An exotic atom with two τ⁻, one p̄, one K⁻ and one μ⁻ around a charge 8

Two τ⁻, one p̄, one K⁻ and one μ⁻, with masses rounded to 17, 9, 14/3 and 1, move in the continuum around a fixed point charge, with Coulomb forces alone: H = Σ (pᵢ²/(2mᵢ) − 8/rᵢ) + Σ 1/rᵢⱼ. The τ⁻ are spin-½ fermions. Bound the lowest energy E.

Final and intermediate bounds are rounded outwards (lower ones down, upper ones up). Gaps come from the printed bounds.

1. No repulsion. The 1s orbitals have exponents 136, 72, 112/3 and 8 and energies −544, −288, −448/3 and −32, so E ≥ −2·544 − 288 − 448/3 − 32 = −4672/3 ≥ −1557.4.

2. Pair projections. By Cauchy–Schwarz, 1/rᵢⱼ is at least 1/⟨rᵢⱼ⟩ times the projector on both being in 1s. For 1s exponents a and b, ⟨r⟩ = 3/(2a) + 3/(2b) − (3a² + 7ab + 3b²)/(2(a + b)³). With lengths in units of 1/8:
τ⁻τ⁻: ⟨r⟩ = 35/(16·17) ≤ 0.1287, and 8/0.1287 ≥ 62.16
τ⁻p̄: ⟨r⟩ = 3/34 + 3/18 − (3·17² + 7·17·9 + 3·9²)/(2·26³) ≤ 0.1929, and 8/0.1929 ≥ 41.47
τ⁻K⁻: ⟨r⟩ = 3/34 + 3/(28/3) − (3·17² + 7·17·(14/3) + 3·(14/3)²)/(2·(65/3)³) ≤ 0.3366, and 8/0.3366 ≥ 23.76
τ⁻μ⁻: ⟨r⟩ = 3/34 + 3/2 − (3·17² + 7·17 + 3·1²)/(2·18³) ≤ 1.504, and 8/1.504 ≥ 5.31
p̄K⁻: ⟨r⟩ = 3/18 + 3/(28/3) − (3·9² + 7·9·(14/3) + 3·(14/3)²)/(2·(41/3)³) ≤ 0.3702, and 8/0.3702 ≥ 21.60
p̄μ⁻: ⟨r⟩ = 3/18 + 3/2 − (3·9² + 7·9 + 3·1²)/(2·10³) ≤ 1.513, and 8/1.513 ≥ 5.28
K⁻μ⁻: ⟨r⟩ = 3/(28/3) + 3/2 − (3·(14/3)² + 7·(14/3) + 3·1²)/(2·(17/3)³) ≤ 1.544, and 8/1.544 ≥ 5.18
Leaving 1s costs at least 408 for τ⁻, 216 for p̄, 112 for K⁻ and 24 for μ⁻. The projectors commute, so it's enough to list the extra energy by how many of each species stay in 1s:
(2, 1, 1, 1): 62.16 + 2·41.47 + 2·23.76 + 2·5.31 + 21.60 + 5.28 + 5.18 = 235.3
(2, 1, 1, 0): 24 + 62.16 + 2·41.47 + 2·23.76 + 21.60 = 238.22
(2, 1, 0, 1): 112 + 62.16 + 2·41.47 + 2·5.31 + 5.28 = 273
(2, 1, 0, 0): 112 + 24 + 62.16 + 2·41.47 = 281.1
(2, 0, 1, 1): 216 + 62.16 + 2·23.76 + 2·5.31 + 5.18 = 341.48
(1, 1, 1, 1): 408 + 41.47 + 23.76 + 5.31 + 21.60 + 5.28 + 5.18 = 510.6
In all other cases the excitations alone cost more than the first row. The least is at (2, 1, 1, 1), so E ≥ −4672/3 + 235.3 = −39661/30 ≥ −1322.1.

3. A trial state. The orbital e^(−ar) has ⟨p²⟩ = a² and ⟨1/r⟩ = a, and repels e^(−br) by ab(a² + 3ab + b²)/(a + b)³. Use e^(−130r) for τ⁻, e^(−60r) for p̄, e^(−26r) for K⁻ and e^(−4r) for μ⁻, with opposite spins for the two τ⁻.
τ⁻: 130²/34 − 8·130 ≤ −542.9
p̄: 60²/18 − 8·60 = −280
K⁻: 26²/(28/3) − 8·26 ≤ −135.5
μ⁻: 4²/2 − 8·4 = −24
τ⁻τ⁻: ⟨1/r⟩ = 5·130/8 = 81.25
τ⁻p̄: ⟨1/r⟩ = 130·60·(130² + 3·130·60 + 60²)/190³ ≤ 49.93
τ⁻K⁻: ⟨1/r⟩ = 130·26·(130² + 3·130·26 + 26²)/156³ ≤ 24.68
τ⁻μ⁻: ⟨1/r⟩ = 130·4·(130² + 3·130·4 + 4²)/134³ ≤ 4.00
p̄K⁻: ⟨1/r⟩ = 60·26·(60² + 3·60·26 + 26²)/86³ ≤ 21.97
p̄μ⁻: ⟨1/r⟩ = 60·4·(60² + 3·60·4 + 4²)/64³ ≤ 3.97
K⁻μ⁻: ⟨1/r⟩ = 26·4·(26² + 3·26·4 + 4²)/30³ ≤ 3.87
E ≤ −2·542.9 − 280 − 135.5 − 24 + 81.25 + 2·49.93 + 2·24.68 + 2·4.00 + 21.97 + 3.97 + 3.87 ≤ −1257.0.

Result: −1322.1 ≤ E ≤ −1257.0. The gap is 21.7% of the trial energy's rise above step 1, 300.4. The trial orbitals correspond to charges of about 7.65 for τ⁻, 6.67 for p̄, 5.57 for K⁻ and 4.00 for μ⁻.

Second case. Two τ⁻, one p̄, one K⁻ and one μ⁻, with masses rounded to 17, 9, 14/3 and 1, move in the continuum around a fixed point charge, with Coulomb forces alone: H = Σ (pᵢ²/(2mᵢ) − 10/rᵢ) + Σ 1/rᵢⱼ.

1. No repulsion. The 1s orbitals have exponents 170, 90, 140/3 and 10 and energies −850, −450, −700/3 and −50, so E ≥ −2·850 − 450 − 700/3 − 50 = −7300/3 ≥ −2433.4.

2. Pair projections. With lengths in units of 1/10:
τ⁻τ⁻: ⟨r⟩ = 35/(16·17) ≤ 0.1287, and 10/0.1287 ≥ 77.70
τ⁻p̄: ⟨r⟩ = 3/34 + 3/18 − (3·17² + 7·17·9 + 3·9²)/(2·26³) ≤ 0.1929, and 10/0.1929 ≥ 51.84
τ⁻K⁻: ⟨r⟩ = 3/34 + 3/(28/3) − (3·17² + 7·17·(14/3) + 3·(14/3)²)/(2·(65/3)³) ≤ 0.3366, and 10/0.3366 ≥ 29.70
τ⁻μ⁻: ⟨r⟩ = 3/34 + 3/2 − (3·17² + 7·17 + 3·1²)/(2·18³) ≤ 1.504, and 10/1.504 ≥ 6.64
p̄K⁻: ⟨r⟩ = 3/18 + 3/(28/3) − (3·9² + 7·9·(14/3) + 3·(14/3)²)/(2·(41/3)³) ≤ 0.3702, and 10/0.3702 ≥ 27.01
p̄μ⁻: ⟨r⟩ = 3/18 + 3/2 − (3·9² + 7·9 + 3·1²)/(2·10³) ≤ 1.513, and 10/1.513 ≥ 6.60
K⁻μ⁻: ⟨r⟩ = 3/(28/3) + 3/2 − (3·(14/3)² + 7·(14/3) + 3·1²)/(2·(17/3)³) ≤ 1.544, and 10/1.544 ≥ 6.47
Leaving 1s costs at least 637.5 for τ⁻, 337.5 for p̄, 175 for K⁻ and 37.5 for μ⁻.
(2, 1, 1, 1): 77.70 + 2·51.84 + 2·29.70 + 2·6.64 + 27.01 + 6.60 + 6.47 = 294.14
(2, 1, 1, 0): 37.5 + 77.70 + 2·51.84 + 2·29.70 + 27.01 = 305.29
(2, 1, 0, 1): 175 + 77.70 + 2·51.84 + 2·6.64 + 6.60 = 376.26
(2, 1, 0, 0): 175 + 37.5 + 77.70 + 2·51.84 = 393.88
(2, 0, 1, 1): 337.5 + 77.70 + 2·29.70 + 2·6.64 + 6.47 = 494.35
(1, 1, 1, 1): 637.5 + 51.84 + 29.70 + 6.64 + 27.01 + 6.60 + 6.47 = 765.76
In all other cases the excitations alone cost more than the first row. The least is at (2, 1, 1, 1), so E ≥ −7300/3 + 294.14 ≥ −2139.2.

3. A trial state. Use e^(−163r) for τ⁻, e^(−80r) for p̄, e^(−36r) for K⁻ and e^(−6r) for μ⁻, with opposite spins for the two τ⁻.
τ⁻: 163²/34 − 10·163 ≤ −848.5
p̄: 80²/18 − 10·80 ≤ −444.4
K⁻: 36²/(28/3) − 10·36 ≤ −221.1
μ⁻: 6²/2 − 10·6 = −42
τ⁻τ⁻: ⟨1/r⟩ = 5·163/8 ≤ 101.88
τ⁻p̄: ⟨1/r⟩ = 163·80·(163² + 3·163·80 + 80²)/243³ ≤ 65.52
τ⁻K⁻: ⟨1/r⟩ = 163·36·(163² + 3·163·36 + 36²)/199³ ≤ 33.86
τ⁻μ⁻: ⟨1/r⟩ = 163·6·(163² + 3·163·6 + 6²)/169³ ≤ 5.99
p̄K⁻: ⟨1/r⟩ = 80·36·(80² + 3·80·36 + 36²)/116³ ≤ 30.15
p̄μ⁻: ⟨1/r⟩ = 80·6·(80² + 3·80·6 + 6²)/86³ ≤ 5.95
K⁻μ⁻: ⟨1/r⟩ = 36·6·(36² + 3·36·6 + 6²)/42³ ≤ 5.78
E ≤ −2·848.5 − 444.4 − 221.1 − 42 + 101.88 + 2·65.52 + 2·33.86 + 2·5.99 + 30.15 + 5.95 + 5.78 = −2050.

Result: −2139.2 ≤ E ≤ −2050. The gap is 23.3% of the trial energy's rise above step 1, 383.4. The trial orbitals correspond to charges of about 9.59 for τ⁻, 8.89 for p̄, 7.71 for K⁻ and 6.00 for μ⁻.

Third case. Two τ⁻, one p̄, one K⁻ and one μ⁻, with masses rounded to 17, 9, 14/3 and 1, move in the continuum around a fixed point charge, with Coulomb forces alone: H = Σ (pᵢ²/(2mᵢ) − 12/rᵢ) + Σ 1/rᵢⱼ.

1. No repulsion. The 1s orbitals have exponents 204, 108, 56 and 12 and energies −1224, −648, −336 and −72, so E ≥ −2·1224 − 648 − 336 − 72 = −3504.

2. Pair projections. With lengths in units of 1/12:
τ⁻τ⁻: ⟨r⟩ = 35/(16·17) ≤ 0.1287, and 12/0.1287 ≥ 93.24
τ⁻p̄: ⟨r⟩ = 3/34 + 3/18 − (3·17² + 7·17·9 + 3·9²)/(2·26³) ≤ 0.1929, and 12/0.1929 ≥ 62.20
τ⁻K⁻: ⟨r⟩ = 3/34 + 3/(28/3) − (3·17² + 7·17·(14/3) + 3·(14/3)²)/(2·(65/3)³) ≤ 0.3366, and 12/0.3366 ≥ 35.65
τ⁻μ⁻: ⟨r⟩ = 3/34 + 3/2 − (3·17² + 7·17 + 3·1²)/(2·18³) ≤ 1.504, and 12/1.504 ≥ 7.97
p̄K⁻: ⟨r⟩ = 3/18 + 3/(28/3) − (3·9² + 7·9·(14/3) + 3·(14/3)²)/(2·(41/3)³) ≤ 0.3702, and 12/0.3702 ≥ 32.41
p̄μ⁻: ⟨r⟩ = 3/18 + 3/2 − (3·9² + 7·9 + 3·1²)/(2·10³) ≤ 1.513, and 12/1.513 ≥ 7.93
K⁻μ⁻: ⟨r⟩ = 3/(28/3) + 3/2 − (3·(14/3)² + 7·(14/3) + 3·1²)/(2·(17/3)³) ≤ 1.544, and 12/1.544 ≥ 7.77
Leaving 1s costs at least 918 for τ⁻, 486 for p̄, 252 for K⁻ and 54 for μ⁻.
(2, 1, 1, 1): 93.24 + 2·62.20 + 2·35.65 + 2·7.97 + 32.41 + 7.93 + 7.77 = 352.99
(2, 1, 1, 0): 54 + 93.24 + 2·62.20 + 2·35.65 + 32.41 = 375.35
(2, 1, 0, 1): 252 + 93.24 + 2·62.20 + 2·7.97 + 7.93 = 493.51
(2, 1, 0, 0): 252 + 54 + 93.24 + 2·62.20 = 523.64
(2, 0, 1, 1): 486 + 93.24 + 2·35.65 + 2·7.97 + 7.77 = 674.25
(1, 1, 1, 1): 918 + 62.20 + 35.65 + 7.97 + 32.41 + 7.93 + 7.77 = 1071.93
In all other cases the excitations alone cost more than the first row. The least is at (2, 1, 1, 1), so E ≥ −3504 + 352.99 ≥ −3151.1.

3. A trial state. Use e^(−196r) for τ⁻, e^(−96r) for p̄, e^(−45r) for K⁻ and e^(−8r) for μ⁻, with opposite spins for the two τ⁻.
τ⁻: 196²/34 − 12·196 ≤ −1222.1
p̄: 96²/18 − 12·96 = −640
K⁻: 45²/(28/3) − 12·45 ≤ −323.0
μ⁻: 8²/2 − 12·8 = −64
τ⁻τ⁻: ⟨1/r⟩ = 5·196/8 = 122.5
τ⁻p̄: ⟨1/r⟩ = 196·96·(196² + 3·196·96 + 96²)/292³ ≤ 78.66
τ⁻K⁻: ⟨1/r⟩ = 196·45·(196² + 3·196·45 + 45²)/241³ ≤ 42.16
τ⁻μ⁻: ⟨1/r⟩ = 196·8·(196² + 3·196·8 + 8²)/204³ ≤ 7.98
p̄K⁻: ⟨1/r⟩ = 96·45·(96² + 3·96·45 + 45²)/141³ ≤ 37.30
p̄μ⁻: ⟨1/r⟩ = 96·8·(96² + 3·96·8 + 8²)/104³ ≤ 7.91
K⁻μ⁻: ⟨1/r⟩ = 45·8·(45² + 3·45·8 + 8²)/53³ ≤ 7.67
E ≤ −2·1222.1 − 640 − 323.0 − 64 + 122.5 + 2·78.66 + 2·42.16 + 2·7.98 + 37.30 + 7.91 + 7.67 ≤ −3038.2.

Result: −3151.1 ≤ E ≤ −3038.2. The gap is 24.2% of the trial energy's rise above step 1, 465.8. The trial orbitals correspond to charges of about 11.5 for τ⁻, 10.7 for p̄, 9.64 for K⁻ and 8.00 for μ⁻.